Gap of a valence-bond solid of spin 5/2

An infinite chain repeats the sites A, B, of spins 5/2, 5/2. H = Σhᵢ has P(4) + P(5) on AB and P(3) + 2P(4) + 2P(5) on BA, where P(J) projects two neighbours on total spin J. Bound the bulk gap Δ.

All bounds are rounded outwards (lower ones down, upper ones up). The percentage width comes from the printed bounds, as does the percentage after “at least”, which is rounded down.

The ground state Ω has n = 2, 3 spin-½ singlets on AB, BA, which caps J at 3, 2, and is unique by the AKLT argument. With x = Sᵢ·Sᵢ₊₁:
AB: J = 0, 1, 2, 3, 4, 5 has x = −35/4, −31/4, −23/4, −11/4, 5/4, 25/4, so h = −(4x + 35)(4x + 31)(4x + 23)(4x + 11)(8x − 55)/29030400
BA: J = 0, 1, 2, 3, 4, 5 has x = −35/4, −31/4, −23/4, −11/4, 5/4, 25/4

Upper bounds. The single mode ΣuᵢSᵢᶻΩ is orthogonal to Ω. Sᵢᶻ raises a bond's total spin J by at most 1, so the bond costs K|uᵢ − uᵢ₊₁|², with K the product of the top J's probability, the mean squared matrix element and the first penalty. Correlations are ⟨SᵢᶻSⱼᶻ⟩ = (Sᵢ+1)(Sⱼ+1)/3 times −n/(n+2) for each bond between.
bond | J: probability | squared element | K | −n/(n+2)
AB | 0: 1/8, 1: 63/200, 2: 7/20, 3: 21/100 | 3 → 4: 20/21 | 1/5 | −1/2
BA | 0: 2/9, 1: 7/15, 2: 14/45 | 2 → 3: 27/20 | 21/50 | −3/5
For uᵢ = (−1)ⁱ a cell has energy 62/25 and squared norm 77/3, so Δ ≤ 186/1925. Optimizing a plane wave that alters Ω's matrix-product tensors on 1, 2, 3 sites (17, 98, 486 parameters, 1 s) gives Δ ≤ 0.0927, 0.0661, 0.0633 at a phase per cell of 0. On 2 sites, waves with Sᶻ = 0, 1, 2 give 0.0661, 0.0661, 0.177.

On three sites the penalized spins of the two bonds overlap by 6j symbols. The lowest sectors of h₁ + h₂ with several states in which both bonds can be penalized:
sites | total spin | bond spins | overlaps | least nonzero level
ABA | 3/2 | 4 × 3,4 | [[√21/14,1/14]] | 196E³ − 784E² + 957E − 348 = 0, E = 0.6688
ABA | 5/2 | 4,5 × 3,4,5 | [[19√7/84,1/4,√11/84], [5√77/252,√11/84,1/252]] | 0.3366
ABA | 7/2 | 4,5 × 3,4,5 | [[√77/14,1/2,1/7], [√77/21,1/7,1/42]] | 0.09109
ABA | 9/2 | 4,5 × 3,4,5 | [[√35/28,19/28,√91/28], [√65/12,√91/28,1/12]] | 3528E⁴ − 24696E³ + 60346E² − 59706E + 19173 = 0, E = 0.6188
ABA | 11/2 | 4,5 × 3,4,5 | [[−√13/6,1/2,√14/6], [√182/18,√14/6,2/9]] | 31/18
ABA | 13/2 | 4,5 × 4,5 | [[−1/2,√3/2], [√3/2,1/2]] | 3
BAB has the same least levels as ABA.
Over all sectors, listed or not, the nonzero levels are at least 0.091 on ABA and BAB. As H² ≥ Σ(hᵢ + hᵢ₊₁)² − Σhᵢ², and h² is at most its largest weight times h, H² ≥ γH holds with γ, set by BA, equal to 0.091 + 0.091 − 2, which is not positive.

Lower bounds. Let εₘ be the least nonzero level of m consecutive terms with open ends. Terms more than 1 apart commute, so their products are ≥ 0, and ‖h‖ ≤ 2. Squaring the block and adding its translates, as Knabe did, then gives Δ ≥ (mεₘ − 2)/(m − 1), which no length below makes positive. More flexibly, a semidefinite program makes Σᵢⱼhᵢhⱼ/(m − |i − j|) − γΣhᵢ/m + Y⊗1 − 1⊗Y ≥ 0 on the block, where Y acts on the excited states of m − 1 terms, within each total spin. Over all translates Y cancels and only distant products are missing, so H² ≥ γH and Δ ≥ γ.
m | largest matrix | εₘ ≥ | its total spin and sites | unknowns in Y | γ | seconds
2 | 6 | 0.0910 | 7/2, ABA | 5 | fails (≈ −0.93) | 0.04
3 | 24 | 0.0814 | 1, BABA | 114 | fails (≈ −0.081) | 0.2
4 | 120 | 0.0780 | 7/2, ABABA | 2704 | 0.0502 | 8

What mattered at m = 4. Each version of that inequality is limited by a worst block state (uncertified), whose products at distance 0, 1, … add up to about the best γ, in units of its energy. With Y = 0 it has 17, 33, 33, 17% of its energy on successive terms (averaged over degenerate states), whereas Y forces equal shares, on average over where the block starts.
version | % of its energy in the leading parts of h | products by distance | γ
Y = 0 | AB(4): 46, BA(3): 41, AB(5): 7, BA(4): 6, the rest: <1 | 1.067, −1.430, 0.188, 0.004 | none
no products beyond distance 1 | AB(4): 43, BA(3): 35, AB(5): 11, BA(4): 10, the rest: 1 | 1.107, −1.431 | none
full | AB(4): 47, BA(3): 42, AB(5): 6, BA(4): 5, the rest: <1 | 1.0511, −1.1953, 0.1897, 0.0047 | 0.0502

So 0.0502 ≤ Δ ≤ 0.0633, a width of 21% of the upper bound. The bound from the best explicit u above is too high by at least 52%.